Exactly solvable pieces for the SU(4) Heisenberg model on a bond-depleted face-centred cubic lattice, J = (1/2, 1/3, 1, 1/2)

SU(4) spins, each with four colours, sit on an infinite face-centred cubic lattice with 1/6 of its bonds removed. Its 3D cell has four sites (A1 to A4), and A4(−1,0,0) is A4 shifted by (−1,0,0) cells. Each cell's 20 bonds form four symmetry classes:
class 1, J₁ = 1/2: A1–A4, A1–A4(−1,0,0), A1–A4(0,1,0), A1–A4(−1,1,0), A2–A3, A2–A3(−1,0,0), A2–A3(0,1,0), A2–A3(−1,1,0) (making sheets)
class 2, J₂ = 1/3: A1–A2, A1–A2(0,−1,0), A3–A4(0,0,−1), A3–A4(0,1,−1) (making chains)
class 3, J₃ = 1: A1–A1(1,0,0), A2–A2(1,0,0), A3–A3(1,0,0), A4–A4(1,0,0) (making chains)
class 4, J₄ = 1/2: A1–A1(0,1,0), A2–A2(0,1,0), A3–A3(0,1,0), A4–A4(0,1,0) (making chains)
H = Σ J Pᵢⱼ counts each bond once, and Pᵢⱼ swaps two sites' colours. Bound the ground-state energy per site, e.

Decimal bounds are rounded outwards (lower ones down, upper ones up). Gaps and percentages come from the printed numbers.

Let pₖ be the mean of ⟨P⟩ over class k. The classes have 2, 1, 1 and 1 bonds per site, so e = p₁ + (1/3)p₂ + p₃ + (1/2)p₄. An operator inequality on a small piece, averaged over its symmetry copies, constrains p₁, p₂, p₃ and p₄ in any state. Minimizing e under such constraints gives a lower bound. A piece's sites are numbered as listed. The sum C of all swaps within a set equals Σ (column − row) over the boxes of its Young diagram, which has at most four rows, and subsets' diagrams combine by the Littlewood–Richardson rule. Diagrams are given by row lengths, in the order of the C terms.

Single bonds allow −1 ≤ p₁, p₂, p₃, p₄ ≤ 1, so e ≥ −17/6, with the optimum p = (−1, −1, −1, −1).

Stars.
(a) On the eight-arm star {A1, A4, A1(1,0,0), A1(−1,0,0), A1(0,1,0), A1(0,−1,0), A4(−1,0,0), A4(0,1,0), A4(−1,1,0)}, P₁₂+P₁₃+P₁₄+P₁₅+P₁₆+P₁₇+P₁₈+P₁₉ = C(1…9) − C(2…9) has minimum −3, at [3,3,2,1] [3,3,2] (C = −3, 0), [4,2,2,1] [4,2,2] (C = −1, 2), [4,3,1,1] [4,3,1] (C = 1, 4) and others, and next −2. Its bonds 1–2, 1–7, 1–8, 1–9 (class 1), 1–3, 1–4 (class 3) and 1–5, 1–6 (class 4) give 4p₁ + 2p₃ + 2p₄ ≥ −3, which the last optimum's −8 violates.
(b) On the ten-arm star {A1, A2, A4, A1(1,0,0), A1(−1,0,0), A1(0,1,0), A1(0,−1,0), A2(0,−1,0), A4(−1,0,0), A4(0,1,0), A4(−1,1,0)}, P₁₂+P₁₃+P₁₄+P₁₅+P₁₆+P₁₇+P₁₈+P₁₉+P₁,₁₀+P₁,₁₁ = C(1…11) − C(2…11) has minimum −3, at [4,3,3,1] [4,3,3] (C = 0, 3), [4,4,2,1] [4,4,2] (C = 2, 5), [5,3,2,1] [5,3,2] (C = 4, 7) and others, and next −2. Its bonds 1–3, 1–9, 1–10, 1–11 (class 1), 1–2, 1–8 (class 2), 1–4, 1–5 (class 3) and 1–6, 1–7 (class 4) give 4p₁ + 2p₂ + 2p₃ + 2p₄ ≥ −3, which the last optimum's −10 violates.
By p₃ ≥ −1, (a) and (b), e = (1/2)p₃ + (1/12)(4p₁ + 2p₃ + 2p₄) + (1/6)(4p₁ + 2p₂ + 2p₃ + 2p₄) ≥ −1/2 − 1/4 − 1/2 = −5/4, now at p = (−1/4, 0, −1, 0).

Simplices gain nothing, as p = (−1/4, 0, −1, 0) still satisfies all 4 inequalities kept for these pieces, which aren't listed here.

Complete multipartite pieces.
(c) On the complete bipartite graph of 2 + 4 sites {A1, A4, A1(1,0,0), A1(0,−1,0), A4(−1,0,0), A4(0,1,0)}, P₁₃+P₁₄+P₁₅+P₁₆+P₂₃+P₂₄+P₂₅+P₂₆ = C(1…6) − C(3…6) − C(1,2) has minimum −4, at [2,2,1,1] [2,2] [1,1] (C = −5, 0, −1), [3,1³] [3,1] [1,1] (C = −3, 2, −1), [2,2,1,1] [2,1,1] [2] (C = −5, −2, 1) and others, and next −3. Its bonds 1–5, 1–6, 2–3, 2–4 (class 1), 1–3, 2–5 (class 3) and 1–4, 2–6 (class 4) give 4p₁ + 2p₃ + 2p₄ ≥ −4, which the last optimum's −3 satisfies.
They gain nothing, as p = (−1/4, 0, −1, 0) still satisfies all 12 inequalities kept for these pieces. The others aren't listed here.

Pieces with weighted inner bonds gain nothing, as p = (−1/4, 0, −1, 0) still satisfies all 246 inequalities kept for these pieces, which aren't listed here.

Trial states give upper bounds.
A group of n sites, antisymmetrized in n colours, has P = −1 inside. Between groups of n and m sites with s colours in common, ⟨P⟩ = s/(nm).
Colour {A1, A1(1,0,0), A4(0,1,0)} with 1,2,3, {A2, A3(0,1,0), A3(−1,1,0)} with 1,3,4, {A4} with 4 and {A2(0,1,0)} with 2, and repeat by (1,1,0), (1,−1,0) and (0,0,1). Then p₁ = (4 × (−1) + 8 × 0 + 4 × 1/3)/16 = −1/6, p₂ = (4 × 2/9 + 4 × 1/3)/8 = 5/18, p₃ = (2 × (−1) + 4 × 0 + 2 × 1/3)/8 = −1/6 and p₄ = (4 × 0 + 4 × 1/3)/8 = 1/6, so e ≤ −17/108 < −0.1574.
Colour {A1, A4, A1(−1,0,0), A4(−1,0,0)} with 1,2,3,4 and {A2, A3, A2(1,0,0), A3(−1,0,0)} with 1,2,3,4, and repeat by (1,1,0), (1,−1,0) and (0,0,1). Then p₁ = (6 × (−1) + 10 × 1/4)/16 = −7/32, p₂ = 1/4, p₃ = (4 × (−1) + 4 × 1/4)/8 = −3/8 and p₄ = 1/4, so e ≤ −37/96 < −0.3854.
Random colours have e = 17/24, and the second state gains 35/32 on that.

Each row keeps the pieces above it, except in the last column. Gaps run from the exact fractions above to the −37/96 of the second state, relative to that gain.
pieces added | inequalities kept for these pieces (the strongest for each left side) | e ≥ | gap | e ≥ from these and single bonds
single bonds | 8 | −2.8334 | 224% | −2.8334
stars | 43 | −1.2500 | 79% | −1.2500
simplices | 4 | −1.2500 | 79% | −2.8334
complete multipartite pieces | 12 | −1.2500 | 79% | −1.8334
pieces with weighted inner bonds | 246 | −1.2500 | 79% | −1.7834
The last column also rests on:
  5p₁ + 4p₃ + 2p₄ ≥ −7, from weights 2 (1–3, 1–4, 1–5, 2–3, 2–4, 2–5) and −1 (1–2) on the 5-site piece {A1, A4, A1(1,0,0), A1(0,−1,0), A4(−1,0,0)}
  8p₁ + 4p₂ − p₄ ≥ −7, from weights 2 (1–3, 1–4, 1–5, 2–3, 2–4, 2–5) and −1 (1–2) on the 5-site piece {A1, A1(0,1,0), A2, A4(0,1,0), A4(−1,1,0)}
  8p₁ + 4p₂ + 6p₃ + 5p₄ ≥ −13, from weights 3 (4–6, 4–7, 5–6, 5–7), 2 (1–2, 1–3, 1–4, 1–5, 1–6, 1–7) and −1 (2–3) on the 7-site piece {A1, A2, A2(0,−1,0), A4, A4(−1,1,0), A4(−1,0,0), A4(0,1,0)}
  for complete multipartite pieces, e = (1/3)p₂ + (1/2)p₃ + (1/4)(4p₁ + 2p₃ + 2p₄) ≥ −1/3 − 1/2 − 1 = −11/6
  for pieces with weighted inner bonds, e = (17/60)p₃ + (1/15)(5p₁ + 4p₃ + 2p₄) + (1/120)(8p₁ + 4p₂ − p₄) + (3/40)(8p₁ + 4p₂ + 6p₃ + 5p₄) ≥ −17/60 − 7/15 − 7/120 − 39/40 = −107/60
Of the inequalities kept in all rows together, 299 aren't printed above, as no bound in the table needs them.

So −1.2500 ≤ e ≤ −0.3854. The second state leaves slack 5/8 in p₃ ≥ −1, 15/8 in (a) and 19/8 in (b). Multiplied by 1/2, 1/12 and 1/6, that is 36%, 18% and 46% of the gap of 83/96. With e ≤ −37/96, single bonds and the lettered inequalities force p₃ ≤ 0.730.

With unweighted pieces alone, the bound depends on the number of colours as follows:
colours | inequalities that decide | e ≥
2 | 2p₃ + 2p₄ ≥ −1 (four-arm star); 2p₂ + 2p₃ + 2p₄ ≥ −1 (six-arm star); 2p₁ + p₃ ≥ 0 (triangle) | −1/4
3 | 2p₃ + 2p₄ ≥ −2 (four-arm star); 2p₂ + 2p₃ + 2p₄ ≥ −2 (six-arm star); 4p₁ + 2p₃ ≥ −2 (six-arm star) | −1
4 | p₃ ≥ −1 (bond); 4p₁ + 2p₃ + 2p₄ ≥ −3 (eight-arm star); 4p₁ + 2p₂ + 2p₃ + 2p₄ ≥ −3 (ten-arm star) | −5/4
5 | p₃ ≥ −1 (bond); 4p₁ + 2p₃ + 2p₄ ≥ −4 (eight-arm star); 4p₁ + 2p₂ + 2p₃ + 2p₄ ≥ −4 (ten-arm star) | −3/2
6 | p₃ ≥ −1 (bond); 4p₁ + 2p₃ + 2p₄ ≥ −5 (eight-arm star); 4p₁ + 2p₂ + 2p₃ + 2p₄ ≥ −5 (ten-arm star) | −7/4
8 | p₃ ≥ −1 (bond); 4p₁ + 2p₃ + 2p₄ ≥ −7 (eight-arm star); 4p₁ + 2p₂ + 2p₃ + 2p₄ ≥ −7 (ten-arm star) | −9/4